A correlation in the attractive lattice gas on the quartz net with two types of bond

The infinite quartz net has sites A, B and C in each cell (x,y,z). With a bare letter meaning cell 0, the bonds of type 1 are the translates of A–B, A–B(−1,0,0), A–C(−1,0,−1), A–C(0,−1,−1) and B–C; those of type 2 are the translates of B–C(0,−1,0). Each site holds n = 0 or 1 particles. The Boltzmann weight has a factor (5/3)^(nᵢnⱼ) for each bond of type 1, (4/3)^(nᵢnⱼ) for each bond of type 2 and (1/2)^nᵢ for each site. Bound ⟨nᵢnⱼ⟩ on sites A and B, averaged over the lattice's symmetries, in any periodic Gibbs state.

Bounds are rounded outwards (lower ones down, upper ones up), and the gaps between them come from the printed numbers.

Averaging over lattice symmetries keeps a state Gibbs. In a Gibbs state any finite set of free sites has Boltzmann probabilities given its boundary (the Dobrushin–Lanford–Ruelle equations), but the boundary's distribution is unknown. So any quantity's average lies between its least and greatest conditional mean, and terms that average to zero by symmetry may be added to it first. The tables give these conditional means, with one boundary state for each distinct row of means, and in each ⟨X⟩ is the wanted average.

Let site 0 = B be free, with the boundary 1 = A, 2 = A(1,0,0), 3 = C, 4 = C(0,−1,0). Take X = n₀n₁, Y = n₀ and V = (n₃ + n₄)/2. By symmetry ⟨Y⟩ = ⟨V⟩.
boundary | odds 0:1 | X | Y | V | X + (1/7)(Y − V)
0000 | 2:1 | 0 | 1/3 | 0 | 0.048
0001 | 3:2 | 0 | 2/5 | 1/2 | −0.014
0010 | 6:5 | 0 | 5/11 | 1/2 | −0.006
0011 | 9:10 | 0 | 10/19 | 1 | −0.068
0100 | 6:5 | 0 | 5/11 | 0 | 0.065
0101 | 9:10 | 0 | 10/19 | 1/2 | 0.004
0110 | 18:25 | 0 | 25/43 | 1/2 | 0.012
0111 | 27:50 | 0 | 50/77 | 1 | −0.050
1000 | 6:5 | 5/11 | 5/11 | 0 | 0.519
1001 | 9:10 | 10/19 | 10/19 | 1/2 | 0.530
1010 | 18:25 | 25/43 | 25/43 | 1/2 | 0.593
1011 | 27:50 | 50/77 | 50/77 | 1 | 0.599
1100 | 18:25 | 25/43 | 25/43 | 0 | 0.664
1101 | 27:50 | 50/77 | 50/77 | 1/2 | 0.671
1110 | 54:125 | 125/179 | 125/179 | 1/2 | 1821/2506
1111 | 81:250 | 250/331 | 250/331 | 1 | 0.720
X is least at 0000, 0001 and six other rows, so ⟨X⟩ ≥ 0. X + (1/7)(Y − V) is greatest at 1110, so ⟨X⟩ ≤ 1821/2506.

Let sites 0 = A and 1 = B be free, with the boundary 2 = B(−1,0,0), 3 = C(−1,0,−1), 4 = C(0,−1,−1), 5 = A(1,0,0), 6 = C, 7 = C(0,−1,0). Take X = n₀n₁, Y = n₁, V = (n₂ + n₃ + n₄ + n₆ + n₇)/5 and W = n₆. By symmetry ⟨Y⟩ = ⟨V⟩ and ⟨Y⟩ = ⟨W⟩.
boundary | odds 00:01:10:11 | X | Y | V | W | X + (4/13)(Y − V) + (1/23)(Y − W) | X + (7/18)(Y − V) + (1/17)(Y − W)
000000 | 12:6:6:5 | 5/29 | 11/29 | 0 | 0 | 0.306 | 0.342
000001 | 18:12:9:10 | 10/49 | 22/49 | 1/5 | 0 | 0.300 | 0.327
000010 | 36:30:18:25 | 25/109 | 55/109 | 1/5 | 1 | 0.302 | 0.319
000011 | 54:60:27:50 | 50/191 | 110/191 | 2/5 | 1 | 0.29747 | 0.305
000100 | 36:30:18:25 | 25/109 | 55/109 | 0 | 0 | 0.407 | 0.455
000101 | 54:60:27:50 | 50/191 | 110/191 | 1/5 | 0 | 0.402 | 0.442
000110 | 108:150:54:125 | 125/437 | 275/437 | 1/5 | 1 | 0.402 | 0.431
000111 | 162:300:81:250 | 250/793 | 550/793 | 2/5 | 1 | 0.392 | 0.411
001000 | 36:18:30:25 | 25/109 | 43/109 | 1/5 | 0 | 0.306 | 0.328
001001 | 54:36:45:50 | 10/37 | 86/185 | 2/5 | 0 | 0.310 | 0.323
001010 | 108:90:90:125 | 125/413 | 215/413 | 2/5 | 1 | 0.319 | 0.321
001011 | 162:180:135:250 | 250/727 | 430/727 | 3/5 | 1 | 0.323 | 0.317
001100 | 108:90:90:125 | 125/413 | 215/413 | 1/5 | 0 | 0.424 | 0.458
001101 | 162:180:135:250 | 250/727 | 430/727 | 2/5 | 0 | 0.429 | 0.453
001110 | 324:450:270:625 | 0.374 | 0.644 | 2/5 | 1 | 0.434 | 0.448
001111 | 486:900:405:1250 | 0.411 | 0.707 | 3/5 | 1 | 0.431 | 0.435
011000 | 108:54:150:125 | 125/437 | 179/437 | 2/5 | 0 | 0.307 | 0.314
011001 | 162:108:225:250 | 50/149 | 358/745 | 3/5 | 0 | 0.320 | 0.317
011010 | 324:270:450:625 | 0.3745 | 0.5362 | 3/5 | 1 | 0.335 | 0.322
011011 | 486:540:675:1250 | 0.4236 | 0.6066 | 4/5 | 1 | 0.347 | 0.325
011100 | 324:270:450:625 | 0.3745 | 0.5362 | 2/5 | 0 | 0.440 | 0.459
011101 | 486:540:675:1250 | 0.4236 | 0.6066 | 3/5 | 0 | 0.452 | 0.462
011110 | 972:1350:1350:3125 | 0.460 | 0.658 | 3/5 | 1 | 0.463 | 0.462
011111 | 1458:2700:2025:6250 | 0.503 | 0.720 | 4/5 | 1 | 0.466 | 0.455
111000 | 324:162:750:625 | 0.336 | 0.423 | 3/5 | 0 | 0.300 | 0.292
111001 | 486:324:1125:1250 | 250/637 | 0.494 | 4/5 | 0 | 0.320 | 0.303
111010 | 972:810:2250:3125 | 0.4366 | 0.5498 | 4/5 | 1 | 0.340 | 0.313
111011 | 1458:1620:3375:6250 | 0.4920 | 0.6195 | 1 | 1 | 0.358 | 0.322
111100 | 972:810:2250:3125 | 0.4366 | 0.5498 | 3/5 | 0 | 0.445 | 0.449
111101 | 1458:1620:3375:6250 | 0.4920 | 0.6195 | 4/5 | 0 | 0.463 | 0.458
111110 | 2916:4050:6750:15625 | 0.532531 | 0.670563 | 4/5 | 1 | 0.478 | 0.46282
111111 | 4374:8100:10125:31250 | 0.580 | 0.731 | 1 | 1 | 0.486 | 0.460
X + (4/13)(Y − V) + (1/23)(Y − W) is least at 000011, so ⟨X⟩ ≥ 0.2974. X + (7/18)(Y − V) + (1/17)(Y − W) is greatest at 111110, so ⟨X⟩ ≤ 0.4629.

Using every such identity gives a linear program for the boundary states' probabilities. Each row below adds one set of free sites, which replaces any that it contains. Gaps are relative to |⟨nᵢnⱼ⟩|, which is 0.403 at the last row's midpoint.
region added | unknowns | ⟨nᵢnⱼ⟩ ≥ | ⟨nᵢnⱼ⟩ ≤ | gap | time
each single site | 26 | 0.369 | 0.455 | 21% | 0.03 s
A, B | 64 | 0.386 | 0.412 | 6.5% | 0.03 s
C(0,−1,0), B | 100 | 0.387 | 0.412 | 6.2% | 0.06 s
B, C | 136 | 0.395 | 0.411 | 4.0% | 0.07 s
C(0,−1,−1), A, B | 208 | 0.396 | 0.409 | 3.2% | 0.09 s
A, B, A(1,0,0) | 464 | 0.3994 | 0.4074 | 2.0% | 0.4 s
C(0,−1,0), A, B, A(0,0,1) | 956 | 0.3997 | 0.4064 | 1.7% | 1 s

In row 6, the range is [0.1943, 0.5597] from one region and its own symmetries alone, [0.3834, 0.4103] with identities between single sites and [0.3993, 0.4075] with those between pairs. With the weight (5/3)^(nᵢnⱼ) changed to w^(nᵢnⱼ), row 6 gives [0.1770, 0.1794] at w = 6/5, [0.2270, 0.2323] at w = 4/3, [0.8020, 0.8082] at w = 5/2 and [0.9639, 0.9645] at w = 4.